Ising model on the hcp lattice, with J₁, J₁′, J₂, J₃, J₄′ and J₆

The infinite hcp lattice consists of the integer points (x, y, z) with x − y ≡ 0 mod 3 for even z and x − y ≡ 1 mod 3 for odd z, with metric R² = x² + xy + y² + 2z². Each site has a spin σ = ±1, and H = Σ J σᵢσⱼ, counting each pair once, with couplings labelled by symmetry class.

class | R² | example | pairs per site
1 | 3 | (0,0,0) to (1,1,0), Δz = 0 | 3
1′ | 3 | (0,0,0) to (1,0,1), Δz = ±1 | 3
2 | 6 | (0,0,0) to (0,2,1) | 3
3 | 8 | (0,0,0) to (0,0,2) | 1
4′ | 9 | (0,0,0) to (3,0,0), Δz = 0 | 3
6 | 12 | (0,0,0) to (2,2,0) | 3

Bound the ground-state energy per site, E₀, for (J₁, J₁′, J₂, J₃, J₄′, J₆) = (−6, 4, −3, 1, 3, 4), (5, 2, 2, −5, 1, 3), (5, 5, 2, 1, 1, 1) and (5, 4, 1, −3, 4, 2).

With spatial averages C = ⟨σᵢσⱼ⟩, the energy per site is E = 3J₁C₁ + 3J₁′C₁′ + 3J₂C₂ + J₃C₃ + 3J₄′C₄′ + 3J₆C₆. An inequality that holds in every state of a small cluster can be averaged over all the cluster's symmetry images. That makes it a linear constraint on these moments in any configuration, periodic or not. Below, a, b, c, … are the values on a cluster's sites, in order, and brackets give the classes of their pairs. Each step adds a constraint that the last optimum violates, and minimizes E again. The steps were picked from a wider search, with the final certificate known.

For (−6, 4, −3, 1, 3, 4), E = −18C₁ + 12C₁′ − 9C₂ + C₃ + 9C₄′ + 12C₆. Term by term, E ≥ −61 at the moments (C₁, C₁′, C₂, C₃, C₄′, C₆) = (1, −1, 1, −1, −1, −1).
On the triangle a (0,0,0), b (3,0,0), c (1,1,0) [ac, bc in class 1; ab in 4′], ⟨(a+b−c)²⟩ = 3 − 4C₁ + 2C₄′ ≥ 1, as the sum is odd, so L₁ = 1 − 2C₁ + C₄′ ≥ 0. It was −2 at the last optimum; now linear programming gives E ≥ −43 at (1, −1, 1, −1, 1, −1).
On the right triangle a (0,0,0), b (1,1,0), c (0,2,1) [ab in 1; bc in 1′; ac in 2], (b+c−a)² ≥ 1 gives L₂ = 1 − C₁ + C₁′ − C₂ ≥ 0. It was −2; now E ≥ −34 at (0, −1, 0, −1, −1, −1).
On (4,−2,0), (0,0,0), (2,2,0) [all pairs in class 6], (a+b+c)² ≥ 1 gives L₃ = 1 + 3C₆ ≥ 0. It was −2; now E ≥ −26 at (0, −1, 0, −1, −1, −1/3).
On (0,0,0), (3,0,0), (0,3,0) [all pairs in class 4′], (a+b+c)² ≥ 1 gives L₄ = 1 + 3C₄′ ≥ 0. It was −2; now E ≥ −23 at (1/3, −1, −1/3, −1, −1/3, −1/3).
On (0,0,0), (1,0,1), (0,0,2) [ab, bc in 1′; ac in 3], (a+b+c)² ≥ 1 gives L₅ = 1 + 2C₁′ + C₃ ≥ 0. It was −2; now E ≥ −21 at (1/3, −1, −1/3, 1, −1/3, −1/3).
On (0,0,0), (1,1,0), (1,0,1) [ab in 1; ac, bc in 1′], (a+b+c)² ≥ 1 gives L₆ = 1 + C₁ + 2C₁′ ≥ 0. It was −2/3; now E ≥ −62/3 at (1/3, −2/3, 0, 1/3, −1/3, −1/3).
On a (0,0,0), b (1,0,1), c (−1,1,1), d (0,2,1), e (0,0,2) [bc, bd, cd in 1; ab, ac, be, ce in 1′; ad, de in 2; ae in 3], ⟨(a+b+c−d+e)²⟩ = 5 − 2C₁ + 8C₁′ − 4C₂ + 2C₃ ≥ 1, so L₇ = 2 − C₁ + 4C₁′ − 2C₂ + C₃ ≥ 0. It was −2/3; now E ≥ −20 at (1/3, −2/3, 0, 1, −1/3, −1/3).
The certificate is E + 20 = (21/4)L₁ + 6L₂ + 4L₃ + (5/4)L₄ + (3/2)L₇ + (1/2)(1 − C₃), in which no term is negative. From above, a search of periodic cells suggests σ = −1 only where x − y ≡ 0, 3, 7, 10 mod 12 (8-site cell). Per cell 8 of 24, 20 of 24, 12 of 24, 0 of 8, 16 of 24 and 16 of 24 pairs are antiparallel, which matches the optimum, so E₀ = −20.
Relative to the ordering energy (a uniformly random configuration’s energy minus this one’s), 20, the gap went 205%, 115%, 70%, 30%, 15%, 5.0%, 3.3%, 0, and dropping one constraint reopens it to 35% (L₁), 15% (L₂), 40% (L₃), 13% (L₄) or 3.3% (L₇). For general couplings the multipliers are (3J₁′ + 9J₂ − 6J₁)/4 on L₁, −3J₁′ − 6J₂ on L₂, J₆ on L₃, (2J₁ − J₁′ − 3J₂ + 4J₄′)/4 on L₄, (3J₁′ + 3J₂)/2 on L₇ and (3J₁′ + 3J₂ − 2J₃)/2 on (1 − C₃). Varying J₁′ alone, the proof holds for 11/3 ≤ J₁′ ≤ 6.

For (5, 2, 2, −5, 1, 3), E = 15C₁ + 6C₁′ + 6C₂ − 5C₃ + 3C₄′ + 9C₆. With L₁ to L₇, E ≥ −30 at (−1, 0, −1, 1, −1/3, −1/3).
On (0,0,0), (1,1,0), (−1,2,0) [all pairs in class 1], (a+b+c)² ≥ 1 gives L₈ = 1 + 3C₁ ≥ 0. It was −2; now E ≥ −22 at (−1/3, −1/3, −1, 1, −1/3, −1/3).
On (0,0,0), (2,2,0), (0,2,1) [ac, bc in 2; ab in 6], (a+b+c)² ≥ 1 gives L₉ = 1 + 2C₂ + C₆ ≥ 0. It was −4/3; now E ≥ −18 at (−1/3, −1/3, −1/3, 1, −1/3, −1/3).
On a (0,0,0), b (1,1,0), c (−1,2,0), d (1,0,1), e (0,2,1) [ab, ac, bc, de in 1; ad, bd, be, ce in 1′; ae, cd in 2], ⟨(a+b+c+d+e)²⟩ = 5 + 8C₁ + 8C₁′ + 4C₂ ≥ 1, so L₁₀ = 1 + 2C₁ + 2C₁′ + C₂ ≥ 0. It was −2/3; now E ≥ −16 at (−1/3, 0, −1/3, 1, −1/3, −1/3).
On a (1,−2,0), b (0,0,0), c (3,0,0), d (1,1,0), e (−1,2,0) [ab, bd, be, cd, de in 1; ad, bc in 4′; ac, ae, ce in 6], ⟨(a+b+c+d+e)²⟩ = 5 + 10C₁ + 4C₄′ + 6C₆ ≥ 1, so L₁₁ = 2 + 5C₁ + 2C₄′ + 3C₆ ≥ 0. It was −4/3; now E ≥ −14 at (−1/3, 0, −1/3, 1, 1/3, −1/3).
On a (1,−2,0), b (0,0,0), c (3,0,0), d (1,1,0), e (−1,2,0), f (1,0,1) [ab, bd, be, cd, de in 1; bf, df in 1′; af, cf, ef in 2; ad, bc in 4′; ac, ae, ce in 6], ⟨(a+b+c+d+2e+f)²⟩ = 9 + 14C₁ + 4C₁′ + 8C₂ + 4C₄′ + 10C₆ ≥ 1, so L₁₂ = 4 + 7C₁ + 2C₁′ + 4C₂ + 2C₄′ + 5C₆ ≥ 0. It was −2/3; now E ≥ −40/3 at (−1/3, −1/9, −1/9, 1, 1/3, −1/3).
On a (1,−2,0), b (2,−1,0), c (0,0,0), d (3,0,0), e (1,1,0), f (−1,2,0), g (1,0,1) [ab, ac, bc, bd, be, ce, cf, de, ef in 1; bg, cg, eg in 1′; ag, dg, fg in 2; ae, bf, cd in 4′; ad, af, df in 6], ⟨(a+b+c+d+e+f+g)²⟩ = 7 + 18C₁ + 6C₁′ + 6C₂ + 6C₄′ + 6C₆ ≥ 1, so L₁₃ = 1 + 3C₁ + C₁′ + C₂ + C₄′ + C₆ ≥ 0. It was −2/9; now E ≥ −13 at (−1/3, 0, −1/3, 1, 2/3, −1/3).
The certificate is E + 13 = (7/4)L₃ + L₈ + (3/4)L₉ + (3/2)L₁₀ + 3L₁₃ + 5(1 − C₃). Take σ = −1 only where x + y + 4z ≡ 0, 1, 3, 6 mod 8 (16-site cell). Per cell 32 of 48, 24 of 48, 32 of 48, 0 of 16, 8 of 48 and 32 of 48 pairs are antiparallel, which matches the optimum, so E₀ = −13.
Relative to the ordering energy, 13, the gap went 131%, 69%, 38%, 23%, 7.7%, 2.6%, 0, and dropping one constraint reopens it to 13% (L₃), 3.3% (L₈), 7.7% (L₁₀) or 2.6% (L₁₃). Dropping just L₉ costs nothing. The simpler choice of σ = −1 only where y + 2z ≡ 0, 1 mod 4 (8-site cell) has moments (−1/3, −1/3, 1/3, 1, 1/3, −1/3), so the certificate's nonzero term is L₉ = 4/3, and it lies (3/4)·(4/3) = 1 above the lower bound.

For (5, 5, 2, 1, 1, 1), E = 15C₁ + 15C₁′ + 6C₂ + C₃ + 3C₄′ + 3C₆. With L₁ to L₁₃, E ≥ −83/9 at (1/9, −5/9, −1/9, 1/9, −1/3, −1/3).
On the triangular bipyramid a (1,0,−1), b (2,−1,0), c (0,0,0), d (1,1,0), e (1,0,1) [bc, bd, cd in 1; ab, ac, ad, be, ce, de in 1′; ae in 3], ⟨(a+b+c+d+e)²⟩ = 5 + 6C₁ + 12C₁′ + 2C₃ ≥ 1, so L₁₄ = 2 + 3C₁ + 6C₁′ + C₃ ≥ 0. It was −8/9; now E ≥ −17/2 at (1/6, −1/2, −1/3, 1/2, −1/3, −1/3).
On (0,0,0), (3,0,0), (1,0,1) [ac in 1′; bc in 2; ab in 4′], (a+b+c)² ≥ 1 gives L₁₅ = 1 + C₁′ + C₂ + C₄′ ≥ 0. It was −1/6; now E ≥ −25/3 at (1/9, −5/9, −1/9, 1, −1/3, −1/3).
The certificate is E + 25/3 = (1/3)L₃ + 3L₁₀ + 2L₁₃ + L₁₄ + L₁₅. Take σ = −1 only where x + y + 3z ≡ 0, 1, 2 mod 6 (12-site cell). Per cell 16 of 36, 28 of 36, 20 of 36, 0 of 12, 24 of 36 and 24 of 36 pairs are antiparallel, which matches the optimum, so E₀ = −25/3.
Relative to the ordering energy, 25/3, the gap went 11%, 2.0%, 0, and dropping one constraint reopens it to 3.2% (L₃), 32% (L₁₀), 6.4% (L₁₃), 11% (L₁₄) or 2.0% (L₁₅). For general couplings the multipliers are (2J₁′ + 3J₆ − J₁ − 2J₂ − 3J₃)/3 on L₃, J₁′ − 2J₂ − 2J₃ + J₄′ on L₄, 3J₁′ − 3J₂ − 6J₃ on L₁₀, J₁ − 2J₁′ + 2J₂ + 3J₃ on L₁₃, J₃ on L₁₄ and 4J₂ + 3J₃ − J₁ − J₁′ on L₁₅. Varying J₆ alone, the proof holds for J₆ ≥ 2/3.

For (5, 4, 1, −3, 4, 2), E = 15C₁ + 12C₁′ + 3C₂ − 3C₃ + 12C₄′ + 6C₆. With L₁ to L₁₅, E ≥ −73/5 at (−1/15, −7/15, 1/3, 1, −1/3, −1/3).
On a (2,−1,0), b (0,0,0), c (3,0,0), d (2,2,0), e (0,3,0) [ab, ac, cd, de in 1; ad, bc, be, ce in 4′; ae, bd in 6], ⟨(a+b+c+d+e)²⟩ = 5 + 8C₁ + 8C₄′ + 4C₆ ≥ 1, so L₁₆ = 1 + 2C₁ + 2C₄′ + C₆ ≥ 0. It was −2/15; now E ≥ −29/2 at (0, −1/2, 1/6, 1, −1/3, −1/3).
The certificate is E + 29/2 = (3/4)L₃ + (5/2)L₄ + (9/2)L₆ + 3L₁₃ + (3/4)L₁₆ + 3(1 − C₃). Take σ = −1 only where 4x − y ≡ 0, 3, 6, 9, 13, 16, 19, 22 mod 24 (16-site cell). Per cell 24 of 48, 36 of 48, 20 of 48, 0 of 16, 32 of 48 and 32 of 48 pairs are antiparallel, which matches the optimum, so E₀ = −29/2.
Relative to the ordering energy, 29/2, the gap went 0.69%, 0, and dropping one constraint reopens it to 6.9% (L₃), 5.7% (L₄), 3.4% (L₁₃) or 0.69% (L₁₆). Dropping just L₆ costs nothing. As C₁ = −(1/6)L₃ − (1/3)L₄ + (1/2)L₁₆, any configuration within ε of E₀ has −(2/9)ε ≤ C₁ ≤ (2/3)ε.

The searches whose results were kept took 0.05 s, with candidate clusters and inequalities already listed.